Bounds on the charge gap of p-terphenyl in the Hubbard model

The molecule is C₁₈H₁₄, with the SMILES c1ccc(-c2ccc(-c3ccccc3)cc2)cc1. Its 18 carbons, numbered in that order, have one π orbital each, and the 20 bonds are 1–2–…–14, 15–16, 17–18, 1–18, 4–17, 5–16, 8–15 and 9–14. The Hamiltonian is H = −t Σ hᵢⱼ + U Σ nᵢ↑nᵢ↓, where hᵢⱼ = Σσ (c†ᵢσ cⱼσ + h.c.) hops along a bond. Here t = 1 and U = 2, so energies are in units of t.

E(N) is the lowest energy of this finite lattice model with N π electrons and any spin. We bound Δ = E(19) + E(17) − 2E(18), the model's ionization energy less its electron affinity.

Bounds are rounded outwards (lower ones down, upper ones up). Differences and percentages come from the printed numbers.

The Hückel levels are ±2.3479, ±2.1537, ±1.8451, ±1.4468, ±1 (four times) and ±0.5926, so 18 free electrons close a shell below a gap of 1.1852. The graph is bipartite, so particle–hole symmetry gives E(19) = E(17) + 2.

energy | N = 17 | N = 18 | N = 19 | second difference
free electrons | −24.1796 | −24.7722 | −24.1796 | 1.1852
least interaction energy | 0 | 0 | 2 | 2
best determinant found (upper bounds) | −16.198 | −15.772 | −14.198 | 1.148
matrix-product state (upper bounds) | −17.320 | −16.947 | −15.320 | 1.254

To prove Δ > 0, lower bounds on E(17) and E(19) must add up to more than 2×(−16.947) = −33.894. For each N we minimize ⟨H⟩ over moments for which ⟨A†B⟩ is a positive semidefinite matrix and ⟨A†(Σnᵢ − N)⟩ = 0, averaging over the 16 permutations of the atoms that preserve H, and verify the dual solution in interval arithmetic. For N = 17 and 19 every multiplet has a member with total Sᶻ = ½, so that is fixed too. Rung 0 draws A and B from 1, cᵢσ, nᵢ, nᵢ↑nᵢ↓, cᵢ↑cᵢ↓ and the spins Sᵢ, and each later rung adds a family, all together with adjoints, spin-rotated images and i ↔ j.

rung | added | most moments | seconds | E(17) ≥ | E(18) ≥ | E(19) ≥ | Δ ≥ | Δ ≤
0 | – | 521 | 1.4 | −24.180 | −24.773 | −22.180 | −12.466 | 16.906
1 | nᵢ↓cᵢ↑ on the 18 atoms | 747 | 2.2 | −18.220 | −17.603 | −16.220 | −0.546 | 2.566
2 | Sᶻᵢcⱼ↑ + S⁻ᵢcⱼ↓ on the 20 bonds | 1563 | 7.6 | −17.750 | −17.244 | −15.750 | 0.394 | 1.848
3 | Sᶻᵢcₖ↑ + S⁻ᵢcₖ↓ on the 26 pairs i, k two bonds apart | 3303 | 52 | −17.639 | −17.149 | −15.639 | 0.616 | 1.658
4 | c†ᵢσ cⱼσ′ and cᵢσ cⱼσ′ on the 20 bonds | 4412 | 95 | −17.634 | −17.141 | −15.634 | 0.626 | 1.642

Rung 2 is the first to prove Δ > 0. By the last, 18 electrons are favoured over both 17 and 19 for every chemical potential between −16.947 + 17.634 = 0.687 and −15.634 + 16.947 = 1.313. The last brackets on the three energies are 0.314, 0.194 and 0.314 wide, which makes that on Δ 1.016 wide, or 81% of the trial states' |Δ|.

Rung 2 gives these bounds when it is told less about the sector.

rung 2 with | E(17) ≥ | E(18) ≥ | E(19) ≥ | Δ ≥ | Δ ≤
no condition on Sᶻ | −17.808 | −17.244 | −15.808 | 0.278 | 1.848
only ⟨Σnᵢ⟩ = N | −17.808 | −17.244 | −15.808 | 0.278 | 1.848

These are some of the last rung's uncertified moments, with the symmetry-averaged trial states' in brackets.

moment | N = 17 | N = 18 | N = 19
⟨n₁⟩ | 0.935 (0.936) | 1.000 (1.000) | 1.065 (1.064)
⟨n₂⟩ | 0.965 (0.975) | 1.000 (1.000) | 1.035 (1.025)
⟨n₃⟩ | 0.947 (0.950) | 1.000 (1.000) | 1.053 (1.050)
⟨n₄⟩ | 0.941 (0.939) | 1.000 (1.000) | 1.059 (1.061)
⟨n₅⟩ | 0.912 (0.889) | 1.000 (1.000) | 1.088 (1.111)
⟨n₆⟩ | 0.944 (0.943) | 1.000 (1.000) | 1.056 (1.057)
Σ⟨nᵢ↑nᵢ↓⟩ | 2.601 (2.859) | 3.144 (3.311) | 3.601 (3.859)

For other values of U rung 2 gives:

U | E(17) | E(18) | E(19) | Δ ≥ | trial Δ | Δ ≤
1 | [−20.605, −20.464] | [−20.652, −20.562] | [−19.605, −19.464] | 0.914 | 1.196 | 1.376
4 | [−13.808, −12.702] | [−12.381, −11.573] | [−9.808, −8.702] | −0.470 | 1.742 | 3.358
8 | [−9.881, −8.223] | [−7.472, −6.479] | [−1.881, −0.223] | 1.196 | 4.512 | 6.498
16 | [−6.939, −5.383] | [−3.995, −3.356] | [9.061, 10.617] | 8.834 | 11.946 | 13.224